The 4dσ level of AlHe¹⁴⁺ at R = 0.5 bohr

An electron in ℝ³ has H = −½Δ − 13/r_A − 2/r_B in atomic units, with A and B fixed 0.5 apart. In ξ = (r_A+r_B)/0.5 and η = (r_B−r_A)/0.5, 4dσ has axial angular momentum m = 0, one node in ξ and 2 nodes in η. We enclose the 4dσ eigenvalue E.

Bounds are rounded outwards (lower ones down, upper ones up). Gaps and percentages come from the printed numbers, unless stated otherwise.

At R = 0 the level is the 4d state of charge 15, at −225/32. 2sσ, 3pσ and 4dσ never cross, so at large R they end at −169/8 (n = 2 on A), −169/18 (n = 3 on A) and −169/32 (n = 4 on A), 4dσ with parabolic numbers n₁ = 1, n₂ = 2.

With E = −8p², 2r_Ar_B(H−E) splits into
X = −∂(ξ²−1)∂ + p²(ξ²−1) − 7.5ξ on ξ > 1 and Y = −∂(1−η²)∂ + p²(1−η²) − 5.5η on |η| < 1.
Let α be X's second eigenvalue, and β Y's third. Both grow with p, and they cancel at the p of 4dσ. So any p and λ with α ≥ λ ≥ −β prove E ≥ −8p², and the reverse inequalities prove the reverse.

For a lower bound take p = 0.975 and λ = −7.15, and put ν = 7.5/2p = 50/13 and x = 1.95(ξ−1). Expand in Laguerre functions, f = e^(−x/2) Σ cₖLₖ(x). X is the diagonal 3.9(k+1/2) − ν(ν−1) − 7.5, plus D†D with D = x d/dx + x/2 − 37/13. D†D is a sum of squares that link neighbouring k. Dropping the squares that reach k ≥ 4 can only lower X + 7.15. It leaves a diagonal tail ≥ 6.25 and this form, exact in the proof and rounded here:
−9.347c₀² − 5.447c₁² − 1.547c₂² + 2.353c₃² + (2.846c₀ + c₁)² + (1.846c₁ + 2c₂)² + (0.8462c₂ + 3c₃)².
Gaussian elimination, here and below on the exact form, gives the pivots −1.25 (c₀), 5.46 (c₁), 0.673 (c₂), 1.78 (c₃). Each negative one counts an eigenvalue under λ, and with one negative pivot, α ≥ −7.15.

On series Σ (2l+1)uₗPₗ(η) of Legendre polynomials, Y − 7.15 has the form Σ [(2l+1)(l²+l−12.65)uₗ² + 5.5(l+1)(uₗ−uₗ₊₁)² + 0.950625(l+1)(l+2)(uₗ−uₗ₊₂)²/(2l+3)]. Dropping the squares that reach l ≥ 6 leaves a tail ≥ 29.35 and this symmetric 6×6 band matrix:
l | diagonal | to l+1 | to l+2 | pivot
0 | −6.516 | −5.5 | −0.6338 | −6.52
1 | −14.31 | −11 | −1.141 | −9.67
2 | −3.487 | −16.5 | −1.630 | 7.90
3 | 37.20 | −22 | −2.113 | 7.86
4 | 117.3 | −27.5 | – | 36.5
5 | 220.5 | – | – | 188
With 2 negative pivots, β ≥ 7.15 and E ≥ −8(0.975)² ≥ −7.61.

For an upper bound keep every square, but set the coefficients with k ≥ 4 or l ≥ 6 to zero, which can only raise α and β. At p = 0.968, λ = −7.2 and ν = 1875/484, X + 7.2 gives
−9.498c₀² − 5.626c₁² − 1.754c₂² + 2.118c₃² + (2.874c₀ + c₁)² + (1.874c₁ + 2c₂)² + (0.8740c₂ + 3c₃)² + (−0.1260c₃)²,
with pivots −1.24 (c₀), 5.56 (c₁), 0.483 (c₂), −3.10 (c₃), so α < −7.2. Y − 7.2 gives Σ [(2l+1)(l²+l−12.7)uₗ² + 5.5(l+1)(uₗ−uₗ₊₁)² + 0.937024(l+1)(l+2)(uₗ−uₗ₊₂)²/(2l+3)]:
l | diagonal | to l+1 | to l+2 | pivot
0 | −6.575 | −5.5 | −0.6247 | −6.58
1 | −14.48 | −11 | −1.124 | −9.88
2 | −3.769 | −16.5 | −1.606 | 7.41
3 | 36.81 | −22 | −2.082 | 5.30
4 | 119.4 | −27.5 | – | −1.90
5 | 255.9 | – | – | 995
With 3 negative pivots, β < 7.2 and E < −7.49.

Keeping N Laguerre and L Legendre terms, and tuning p, gives these bounds on E. The spreads are the distances between the two bounds on α, and on β, at the true p.
N | L | α spread | β spread | lower | upper | gap/(−E) | time
0 | 0 | – | – | −21.8 | none | – | 10 ms
3 | 4 | 0.2 | 0.8 | −8.22 | −7.26 | 13% | 7 ms
4 | 6 | 0.0003 | 0.003 | −7.5375 | −7.5340 | 0.046% | 7 ms
4 | 8 | 0.0003 | 1×10⁻⁶ | −7.53436 | −7.53411 | 0.0033% | 8 ms
5 | 8 | 1×10⁻⁵ | 1×10⁻⁶ | −7.534289 | −7.534278 | 0.00015% | 9 ms
6 | 8 | 8×10⁻⁷ | 1×10⁻⁶ | −7.5342859 | −7.5342841 | 2.4×10⁻⁵% | 8 ms
8 | 10 | 2×10⁻⁸ | 6×10⁻¹¹ | −7.534284663 | −7.534284647 | 2.1×10⁻⁷% | 8 ms
The first row, with no squares, solves 6p + 3.75/p − 14.0625/p² = 7. With long cuts but one whole group of squares omitted, the bound is −16.3 without 5.5(1−η) (116% too low), −11.1 without D†D (47% too low) and −7.97 without p²(1−η²) (5.8% too low).

Uncertified, the eigenfunctions of X and Y for 4dσ have ⟨ξ⟩ = 2.463, ⟨ξ²⟩ = 9.230, ⟨η⟩ = −0.276 and ⟨η²⟩ = 0.556. So ⟨1/r_A⟩ = 4(2.463 − 0.276)/(9.230 − 0.556) = 1.01, ⟨1/r_B⟩ = 4(2.463 + 0.276)/(9.230 − 0.556) = 1.26. Their unrounded values give ⟨−½Δ⟩ = 8.10 and, by the virial theorem, dE/dR = −1.1.

Going through the components of 4d, cuts that reach a gap of 0.01% before rounding give:
level | ξ, η nodes | p | N | L | E
4dσ | 1, 2 | 0.97 | 4 | 7 | [−7.5345, −7.5341]
4dπ | 1, 1 | 0.94 | 4 | 6 | [−7.0211, −7.0204]
4dδ | 1, 0 | 0.92 | 3 | 5 | [−6.7564, −6.7557]
This proves 4dσ < 4dπ < 4dδ.